Confining the equilibrium size of ³A₂u in two electrons on four charges 3/4 (square)

Two electrons move in the continuum around fixed point charges: X(1), X(2), X(3) and X(4) go round a square of side R. In atomic units Ĥ = h₁ + h₂ + 1/r₁₂ + C/R, with h = −∇²/2 − (3/4)/r_X(1) − (3/4)/r_X(2) − (3/4)/r_X(3) − (3/4)/r_X(4). Here C/R is the centres' exact repulsion, so C is 4·(9/16)/1 + 2·(9/16)/1.414 ≈ 3.05. The point group is D4h, with X(1) at (0.71, 0, 0)R, X(2) at (0, 0.71, 0)R, X(3) at (−0.71, 0, 0)R and X(4) at (0, −0.71, 0)R. E(R) is the lowest level in ³A₂u (transforming like z). Where is its minimum, with the shape held fixed?

Bounds are rounded outwards (lower ones down, upper ones up), C is rounded down in the bound for small R, and each chord's constant term comes from its rounded slope. Gaps and the percentage come from the printed numbers, and the gaps are rounded up.

At each size, h is replaced by certified lower bounds on its levels, and 1/r₁₂ by the smaller (Q r₁₂ Q)⁻¹ on a set Q of orbital pairs. That is Bazley's lower bound on E, and it also gives a ρ below the next level. A normalized ψ of K correlated Gaussians gives the upper bound λ, with residual r = (Ĥ − λ)ψ. For a shift c that makes Ĥ + c positive, (Ĥ − E)(Ĥ − ρ)/(Ĥ + c) ≥ 0. This weighted form of Temple's inequality puts E within the gap μ(ρ + c)/(ρ − λ) of λ, for a certified μ ≥ ⟨r|(Ĥ + c)⁻¹|r⟩, rounded up far enough to cover the rounding of λ. An uncertified scan with a small basis locates the well and guides the choice of sizes. At R = 3.35, where ρ = −0.335 and c = 2.001:

K | λ | weighted gap
8 | −0.4575 | 0.00148·1.666/0.1225 ≤ 0.0202
16 | −0.45802 | 0.000295·1.666/0.12302 ≤ 0.00400
32 | −0.458130 | 3.45×10⁻⁵·1.666/0.123130 ≤ 0.000467
64 | −0.4581418 | 5.51×10⁻⁶·1.666/0.1231418 ≤ 0.0000746
128 | −0.4581436 | 1.03×10⁻⁶·1.666/0.1231436 ≤ 0.0000140

The well's lowest upper bound is U = −0.4581436, at R = 3.35. Other sizes, each with its own c, can do with fewer Gaussians where they lie well above that:

R | Bazley | ρ | K | λ | weighted gap | best lower bound L | seconds
1.8 | −0.3306 | −0.119 | 8 | −0.3266 | 0.00132·2.61/0.2076 ≤ 0.0166 | −0.3306 | 16
2.85 | −0.4563 | −0.313 | 32 | −0.451732 | 2.97×10⁻⁵·1.749/0.138732 ≤ 0.000375 | −0.452107 | 25
3.23 | −0.4614 | −0.332 | 128 | −0.4578180 | 1.01×10⁻⁶·1.676/0.1258180 ≤ 0.0000135 | −0.4578315 | 140
3.32 | −0.4615 | −0.334 | 128 | −0.4581169 | 1.08×10⁻⁶·1.659/0.1241169 ≤ 0.0000145 | −0.4581314 | 140
3.35 | −0.4615 | −0.335 | 128 | −0.4581436 | 1.03×10⁻⁶·1.666/0.1231436 ≤ 0.0000140 | −0.4581576 | 150
3.395 | −0.4615 | −0.336 | 128 | −0.4581209 | 9.51×10⁻⁷·1.657/0.1221209 ≤ 0.0000130 | −0.4581339 | 150
3.48 | −0.4610 | −0.337 | 128 | −0.4578902 | 1.31×10⁻⁶·1.658/0.1208902 ≤ 0.0000180 | −0.4579082 | 130
3.85 | −0.4573 | −0.344 | 64 | −0.4546919 | 5.78×10⁻⁶·1.615/0.1106919 ≤ 0.0000844 | −0.4547763 | 50
5.4 | −0.4295 | −0.349 | 8 | −0.4270 | 0.00151·1.678/0.0780 ≤ 0.0325 | −0.4295 | 18
10 | −0.3845 | −0.354 | 8 | −0.3821 | 0.00194·1.912/0.0281 ≤ 0.1321 | −0.3845 | 16

Scaling lengths by R turns R²Ĥ into a kinetic energy plus R times a fixed potential, so R²E is concave and lies above its chords. Between sizes a and b, R²(E − U) is therefore at least its own chord less |U|(R − a)(b − R). Give each size with L > U the reach w = R√((L − U)/|U|), rounded down. By Cauchy–Schwarz, E stays above U between two sizes whose reaches add up to more than the step between them:

R | L − U | w | w + next w, against the step
1.8 | 0.1275436 | 0.949 | 1.276 > 1.05
2.85 | 0.0060366 | 0.327 | 0.4113 > 0.38
3.23 | 0.0003121 | 0.0843 | 0.1014 > 0.09
3.32 | 0.0000122 | 0.0171 | —
3.35 | −0.0000140 | no reach | —
3.395 | 0.0000097 | 0.0156 | 0.0944 > 0.085
3.48 | 0.0002354 | 0.0788 | 0.4088 > 0.37
3.85 | 0.0033673 | 0.33 | 1.68 > 1.55
5.4 | 0.0286436 | 1.35 | 5.35 > 4.6
10 | 0.0736436 | 4 | —

For small R, uniting the centres and dropping the electrons' repulsion (1s 2s, charge 3) gives E ≥ −5.625 + 3.0454/R, which is at least 0.46 up to R = 0.5. Its reach there is 0.707, and 1.656 > 1.3 joins it to R = 1.8. Over R ≤ 10, then, E is lowest between R = 3.32 and 3.395 (±1.1%), which proves a local minimum. The chords there, rounded down to R²E ≥ 5.1278769 − 3.0655375R and 5.1904053 − 3.0842027R, keep E above −0.458159 and −0.458168, so that minimum is in [−0.458168, −0.4581436]. Reaching R = 10 from there costs at least 0.0736436. The minimum is at least 0.104332 above separated centres with one 1s electron on a charge 3/4 and one 1s electron on another charge 3/4 (−9/32 − 9/32 = −0.5625). Bazley's bounds alone first exceed U at R = 2.85 and 3.85, going outwards.